Diffusion coefficient of an exclusion process whose hops depend on four neighbours

Each site of an infinite chain is empty (0) or holds a particle (1). Strings of adjacent sites change at these rates:
001001 ⇌ 000101: 1 both ways
001010 ⇌ 000110: 1 both ways
001011 ⇌ 000111: 1 both ways
011000 ⇌ 010100: 1 both ways
011001 ⇌ 010101: 1 both ways
011010 ⇌ 010110: 3 both ways
011011 ⇌ 010111: 5 both ways
101000 ⇌ 100100: 1 both ways
101001 ⇌ 100101: 3 both ways
101010 ⇌ 100110: 1 both ways
101011 ⇌ 100111: 1 both ways
111000 ⇌ 110100: 1 both ways
111001 ⇌ 110101: 1 both ways
111010 ⇌ 110110: 5 both ways
111011 ⇌ 110111: 1 both ways
In equilibrium the sites are independent, and 0, 1 have probabilities 3/4, 1/4. Particles are conserved, so there is no gap: if nothing else is conserved, hydrodynamics predicts that a wave of small wave number k relaxes at the rate Dk². Bound the Green–Kubo coefficient D.

Bounds are rounded outwards (lower ones down, upper ones up). Percentages come from the printed bounds, and the one after “at least” is rounded down.

The density is 1/4, and the particle number's variance per site is χ = 3/16. By the Varadhan–Spohn formula, Dχ is the infimum of ΣPc(d + δG)². The sum is over the forward moves, of probability P, rate c and particle displacement d, and δG is the change in any weighted count G of local patterns. G = 0 gives Dχ ≤ (81/4096) + (81/4096) + (27/4096) + (81/4096) + (27/4096) + (27/4096)(3) + (9/4096)(5) + (81/4096) + (27/4096)(3) + (27/4096) + (9/4096) + (27/4096) + (9/4096) + (9/4096)(5) + (3/4096) = 705/4096, so D ≤ 235/256.

Upper bounds. Let N count a pattern, with * for any site. Scaling one count optimally removes b²/A, where b = ΣPc·d·δG and A = ΣPc·δG². For G = N(1*11) − N(11*1), the flux Pc, in units of 1/32768, splits by (d, δG) as (1, −1): 945, (1, 0): 2859, (1, 1): 1431, (1, 2): 405. The distinct gains from a pattern of up to 5 sites that contains no 0, alone or less its mirror image:
G | b | A | D ≤
N(1*11) | 81/4096 | 441/8192 | 0.8793
N(1**11) | −351/65536 | 0.05466 | 0.9152
N(1*111) | 189/32768 | 621/32768 | 0.9087
N(1*11) − N(11*1) | 81/2048 | 999/8192 | 0.8496
N(1**11) − N(11**1) | −351/32768 | 0.06607 | 0.9088
N(1*111) − N(111*1) | 189/16384 | 0.02729 | 0.8920
Together, N(1*11) − N(11*1), N(1*111) − N(111*1) and N(1**11) − N(11**1) have A = [[999/8192,0.02266,−783/32768], [0.02266,0.02729,0.01761], [−783/32768,0.01761,0.06607]] and b = (81/2048, 189/16384, −351/32768). The weights −A⁻¹b = (−0.226, −0.346, 0.173) remove b·A⁻¹b, and give D ≤ 0.8391.

Lower bounds. Take other reversible rates a, of either sign, on the same moves, such that forward minus backward rates in a window equal h(window less its last site) − h(window less its first). Then ΣPa·δG = 0 for every G, and Cauchy–Schwarz gives Dχ ≥ (ΣPad)²/Σ(Pa²/c).
With each rule padded to 6 sites, take a = 3 for 001001→000101, 4 for 001010→000110, 5 for 001011→000111, 4 for 011000→010100, 7 for 011001→010101, 6 for 011010→010110, 7 for 011011→010111, 3 for 101000→100100, 6 for 101001→100101, 7 for 101010→100110, 8 for 101011→100111, 5 for 111000→110100, 8 for 111001→110101, 7 for 111010→110110, 8 for 111011→110111. Then h = 3[**1*1] + 4[**11*] − 2[**111] − 3[*1**1] − [*1*1*] + 2[*1*11] + 4[*11**] − 2[*111*] − 3[1**1*] + 3[1*1**] + 2[11*1*] − 2[111**], where brackets test a pattern. So Dχ ≥ (75/128)²/(399/160), and D ≥ 0.7342.

Optimizing over all patterns, or all such rates, within a window:
sites | independent choices of a | D ≥ | D ≤ | seconds
2 | – | – | 0.9180 | 0.01
3 | – | – | 0.9180 | <0.01
4 | – | – | 0.8496 | <0.01
5 | – | – | 0.8391 | 0.01
6 | 3 | 0.7350 | 0.8303 | 0.05
7 | – | – | 0.8278 | 0.2
8 | 8 | 0.8038 | 0.8272 | 0.6
10 | 27 | 0.8192 | – | 1

So 0.8192 ≤ D ≤ 0.8272, a width of 0.97% of the upper bound. The uncorrelated estimate G = 0 is too high by at least 10%. With the same rates at other densities (a on 8 sites, G on 7):
density | bound from G = 0 | D ≥ | D ≤
1/28 | 0.1405 | 0.1381 | 0.1387
1/10 | 0.3835 | 0.3648 | 0.3688
1/2 | 1.688 | 1.323 | 1.420
3/4 | 1.981 | 1.618 | 1.742